Lowest energy at 5 flux quanta per cell in a hexagonal lattice with plane group p3

A spinless charge in the infinite plane has H = (−i∇ − A)² + V, with

V = 0.1 C₁ − 0.05 C₂
C₁ = sin x − sin y − sin(x − y)
C₂ = sin(2x − y) − sin(x − 2y) − sin(x + y)

The coordinates are the phases bᵢ·r of the cell's reciprocal basis, so ∇² = ∂x² + ∂x∂y + ∂y², with energies in units of ħ²b₁²/2m. Reciprocal vectors G = (h, j) have integer entries, and |G|² = h² + hj + j². Lengths are in units of 1/b₁. The field B = curl A is uniform, and B times the cell's area is 2π × 5. Bound the bottom E₀ of the spectrum.

Bounds are rounded outwards (lower ones down, upper ones up) unless marked ≈, and the factors exp(−X/2) and √(1 − exp(−X)) below are rounded up. Percentages come from the printed numbers.

The cell's area is 4π²/√0.75, so B ≈ 0.6891611, and without V the Landau levels are (2n + 1)B. Term by term V ≥ −(0.1×3 + 0.05×3) = −0.45, and subdividing the cell proves V ≥ v = −0.26. Hence E₀ ≥ B + v ≥ 0.429. By the diamagnetic inequality, E₀ is also at least its value with no field, which plane waves put above −0.017. To mix the two, let K = (−i∇ − A)² ≥ B and write H = 0.9K + (0.1K + V). The bracket is at least the bottom of −0.1∇² + V, which plane waves put above −0.118. So E₀ ≥ 0.9B − 0.118 ≥ 0.502, better than either.

Let P project on the lowest Landau level. It turns a wave exp(iG·r) into exp(−X/2) times a unitary, with X = |G|²/2B. These are the waves of V and V²:

wave | G² | sum of coefficients' sizes ≤ | X | exp(−X/2) ≤
C₁ | 1 | 3 | 0.726 | 0.696
C₂ | 3 | 3 | 2.18 | 0.337
C₃ = cos x + cos y + cos(x − y) | 1 | 3 | 0.726 | 0.696
C₄ = cos(2x − y) + cos(x − 2y) + cos(x + y) | 3 | 3 | 2.18 | 0.337
C₅ = cos 2x + cos 2y + cos(2x − 2y) | 4 | 3 | 2.90 | 0.235
C₆ = cos(3x − y) + cos(2x − 3y) + cos(x + 2y) | 7 | 3 | 5.08 | 0.079
C₇ = cos(3x − 2y) + cos(2x + y) + cos(x − 3y) | 7 | 3 | 5.08 | 0.079
C₈ = cos 3x + cos 3y + cos(3x − 3y) | 9 | 3 | 6.53 | 0.039
C₉ = cos(4x − 2y) + cos(2x − 4y) + cos(2x + 2y) | 12 | 3 | 8.71 | 0.013

So ‖PVP‖ ≤ 0.3×0.696 + 0.15×0.337 = 0.25935. Each wave leaks out of the level with amplitude √(1 − exp(−X)), so the squared coupling to higher levels is at most (0.3×0.719 + 0.15×0.942)² ≤ 0.1275. It's also at most ‖PV²P‖, and
V² = 0.01875 − 0.01 C₃ + 0.0075 C₄ − 0.005 C₅ + 0.005 C₆ − 0.005 C₇ + 0.0025 C₈ − 0.00125 C₉
makes that at most 0.01875 + 0.03×0.696 + 0.0225×0.337 + 0.015×0.235 + 0.015×0.079 + 0.015×0.079 + 0.0075×0.039 + 0.00375×0.013 ≤ 0.0535. The two blocks of H are at least B − 0.25935 ≥ 0.4298 and 3B + v ≥ 1.8074. The 2×2 matrix with that diagonal and squared coupling 0.0535 gives E₀ ≥ 0.392, which is no improvement. From above, the level's Gaussian state damps each wave by exp(−X). Centred at (4/3, 2/3)π, where C₁ ≈ −2.60 and C₂ ≈ 0, it gives E₀ ≤ 0.564.

The unitaries for (1, 0) and (0, 1) commute up to exp(±2πi × 1/5), so they reduce to 5×5 clock and shift matrices, times phases exp(iθ₁) and exp(iθ₂). Now let P keep N levels. At each θ, Ritz's method gives an upper bound. Any E < (2N + 1)B + v is a lower one if no eigenvalue falls below it on subtracting [PV²P − (PVP)²]/[(2N + 1)B + v − E] (Schur). The best state's energy is stationary in θ, so a grid of half-spacing δ misses it by at most ½Σ|V(G)|(|h| + |j|)²δ² ≈ 0.850δ², an allowance that the lower bounds include.

N | (2N + 1)B + v | E₀ ≥ | E₀ ≤ | width/(B − E₀) | allowance for θ | time
1 | 1.81 | 0.5486 | 0.5575 | 6.5% | 0.00012 | 0.9 s
2 | 3.19 | 0.5512 | 0.5529 | 1.2% | 1.3×10⁻⁵ | 1.6 s
4 | 5.94 | 0.55163 | 0.55182 | 0.14% | 1.3×10⁻⁵ | 2.2 s
8 | 11.46 | 0.551666 | 0.551681 | 0.011% | 1.3×10⁻⁵ | 4.4 s

So 0.551666 ≤ E₀ ≤ 0.551681, and the lattice lowers the energy by between 0.137480 and 0.137496. The lowest level's upper bound alone finds 96% of the proved 0.137480. At other fields:

flux quanta | B | E₀ | B − E₀
0 | 0 | [−0.017, −0.016] | [0.016, 0.017]
3 | 0.4135 | [0.313, 0.315] | [0.098, 0.101]
5 | 0.6891611 | [0.551666, 0.551681] | [0.137480, 0.137496]
10 | 1.3783 | [1.191, 1.193] | [0.185, 0.188]